He⁺ in a spherical cavity with a harmonic potential: hypervirial bounds

In atomic units, H = −½∇² − 2/r + 0.03125r² acts in the 3D continuum region r < 3, with ψ = 0 at r = 3. Use moments of the density to locate E, the lowest level with ℓ = 1, and its force on the wall at r = R = 3, meaning −∂E/∂R at fixed potential. Levels are counted within that sector.

Bounds, including intermediate ones, are rounded outwards (lower ones down, upper ones up). Gaps come from the printed numbers.

With r = 3x and e = 18E, u = r × (radial function) obeys −u″ + Qu = eu, where Q = 2/x² − 12/x + (81/16)x². Let ∫u² dx = 1 and w = u′(1)². For g(0) = 0, the commutator with g∂ + ∂g gives ⟨Dg⟩ = g(1)w, where Dg = ½g‴ + 2(e − Q)g′ − Q′g. So
  g = x: w = 2e + 12⟨1/x⟩ − (81/4)⟨x²⟩
  g = x²: w = 4e⟨x⟩ − 4⟨1/x⟩ + 36 − (243/8)⟨x³⟩
  g = x³: w = 6e⟨x²⟩ − 5 + 60⟨x⟩ − (81/2)⟨x⁴⟩
  g = x⁴: w = 8e⟨x³⟩ + 84⟨x²⟩ − (405/8)⟨x⁵⟩
  g = x⁵: w = 10e⟨x⁴⟩ + 14⟨x²⟩ + 108⟨x³⟩ − (243/4)⟨x⁶⟩
  g = x⁶: w = 12e⟨x⁵⟩ + 40⟨x³⟩ + 132⟨x⁴⟩ − (567/8)⟨x⁷⟩
  g = x⁷: w = 14e⟨x⁶⟩ + 81⟨x⁴⟩ + 156⟨x⁵⟩ − 81⟨x⁸⟩
  g = x⁸: w = 16e⟨x⁷⟩ + 140⟨x⁵⟩ + 180⟨x⁶⟩ − (729/8)⟨x⁹⟩
If Dg > 0 inside and g(1) ≤ 0, the two sides have opposite signs, so no level has that e. Dg is linear in e, so checking two energies excludes all between. The windows below are placed knowing the levels, from local-energy bounds.

The term 0.03125r² is at least 0. Removing the wall at r = 3 lowers every level, to the Coulomb level n = 1 + 1 = 2, so E ≥ −2²/(2·2²) = −0.5000. The search therefore starts at e = −9.

g = x + 2x² − 26x³ + 54x⁴ − 45x⁵ + 14x⁶ has g(1) = 0 and
  x·Dg = e(2x + 8x² − 156x³ + 432x⁴ − 450x⁵ + 168x⁶) + 4 + 202x − 1560x² + (15543/4)x³ − (17443/4)x⁴ + 2901x⁵ − (10935/4)x⁶ + (10935/4)x⁷ − (3969/4)x⁸.
At e = −9 that is 4 + 184x − 1632x² + (21159/4)x³ − (32995/4)x⁴ + 6951x⁵ − (16983/4)x⁶ + (10935/4)x⁷ − (3969/4)x⁸, which stays above 1.4 on 0 < x < 1, coming closest near x = 0.40.
At e = −8 that is 4 + 186x − 1624x² + (20535/4)x³ − (31267/4)x⁴ + 6501x⁵ − (16311/4)x⁶ + (10935/4)x⁷ − (3969/4)x⁸, which stays above 0.68 on 0 < x < 1, coming closest near x = 0.42.
This excludes −9 ≤ e ≤ −8.

g = 3x + 8x² − 80x³ + 115x⁴ − 91x⁶ + 45x⁷ has g(1) = 0 and
  x·Dg = e(6x + 32x² − 480x³ + 920x⁴ − 1092x⁶ + 630x⁷) + 4 + 688x − 4800x² + (38397/4)x³ − 3883x⁴ − 5127x⁵ + (9585/8)x⁶ + (51597/8)x⁸ − 3645x⁹.
At e = −8 that is 4 + 640x − 5056x² + (53757/4)x³ − 11243x⁴ − 5127x⁵ + (79473/8)x⁶ − 5040x⁷ + (51597/8)x⁸ − 3645x⁹, which stays above 1.1 on 0 < x < 1, coming closest near x = 0.72.
At e = −6 that is 4 + 652x − 4992x² + (49917/4)x³ − 9403x⁴ − 5127x⁵ + (62001/8)x⁶ − 3780x⁷ + (51597/8)x⁸ − 3645x⁹, which stays above 0.19 on 0 < x < 1, coming closest near x = 0.38.
This excludes −8 ≤ e ≤ −6.

g = x + 2x² − 194x³ + 1044x⁴ − 2247x⁵ + 2374x⁶ − 1233x⁷ + 253x⁸ has g(1) = 0 and
  x·Dg = e(2x + 8x² − 1164x³ + 8352x⁴ − 22470x⁵ + 28488x⁶ − 17262x⁷ + 4048x⁸) + 4 + 1042x − 11640x² + (224871/4)x³ − (591107/4)x⁴ + 221352x⁵ − (419561/2)x⁶ + (728181/4)x⁷ − (673029/4)x⁸ + 99873x⁹ − (184437/8)x¹⁰.
At e = 6 that is 4 + 1054x − 11592x² + (196935/4)x³ − (390659/4)x⁴ + 86532x⁵ − (77705/2)x⁶ + (313893/4)x⁷ − (575877/4)x⁸ + 99873x⁹ − (184437/8)x¹⁰, which stays above 1.5 on 0 < x < 1, coming closest near x = 0.57.
At e = 13 that is 4 + 1068x − 11536x² + (164343/4)x³ − (156803/4)x⁴ − 70758x⁵ + (321127/2)x⁶ − (169443/4)x⁷ − (462533/4)x⁸ + 99873x⁹ − (184437/8)x¹⁰, which stays above 0.7 on 0 < x < 1, coming closest near x = 0.73.
This excludes 6 ≤ e ≤ 13.

Local-energy bounds show that the lowest level is the only one between e = −6 and 6, with the next Δ ≈ 34.7 higher. For each degree of g, linear programs extend chains of excluded windows inwards from those two values until the steps become small, each aimed part of the way to the known level and checked exactly. On what is left, any g with g(1) = 1 puts w between the extremes of Dg.
degree | new windows | e ≥ | e ≤ | gap/Δ | w ≥ | w ≤ | seconds
4 | 0 | −6 | 6 | 0.35 | 6 | 34 | 0.06
6 | 1 | −6 | 6 | 0.35 | 11 | 33 | 0.09
8 | 15 | −3.3 | −1.8 | 0.043 | 15.3 | 17.7 | 0.3
10 | 15 | −2.576 | −2.478 | 0.0028 | 16.45 | 16.63 | 0.4
12 | 30 | −2.546 | −2.529 | 4.9e-4 | 16.507 | 16.534 | 0.8
14 | 9 | −2.544 | −2.533 | 3.2e-4 | 16.511 | 16.529 | 0.4
16 | 9 | −2.5418 | −2.5392 | 7.5e-5 | 16.5136 | 16.5180 | 0.6
The best of these give −0.14122 ≤ E ≤ −0.14106, and the force w/(2R³) = w/54 lies between 0.305807 and 0.305889.

The eigenfunction has e ≈ −2.54, ⟨1/x⟩ ≈ 2.279, ⟨x⟩ ≈ 0.5057 and ⟨x²⟩ ≈ 0.2837 (uncertified), so the first relation reads w ≈ −5.08 + 27.35 − 5.74 ≈ 16.5.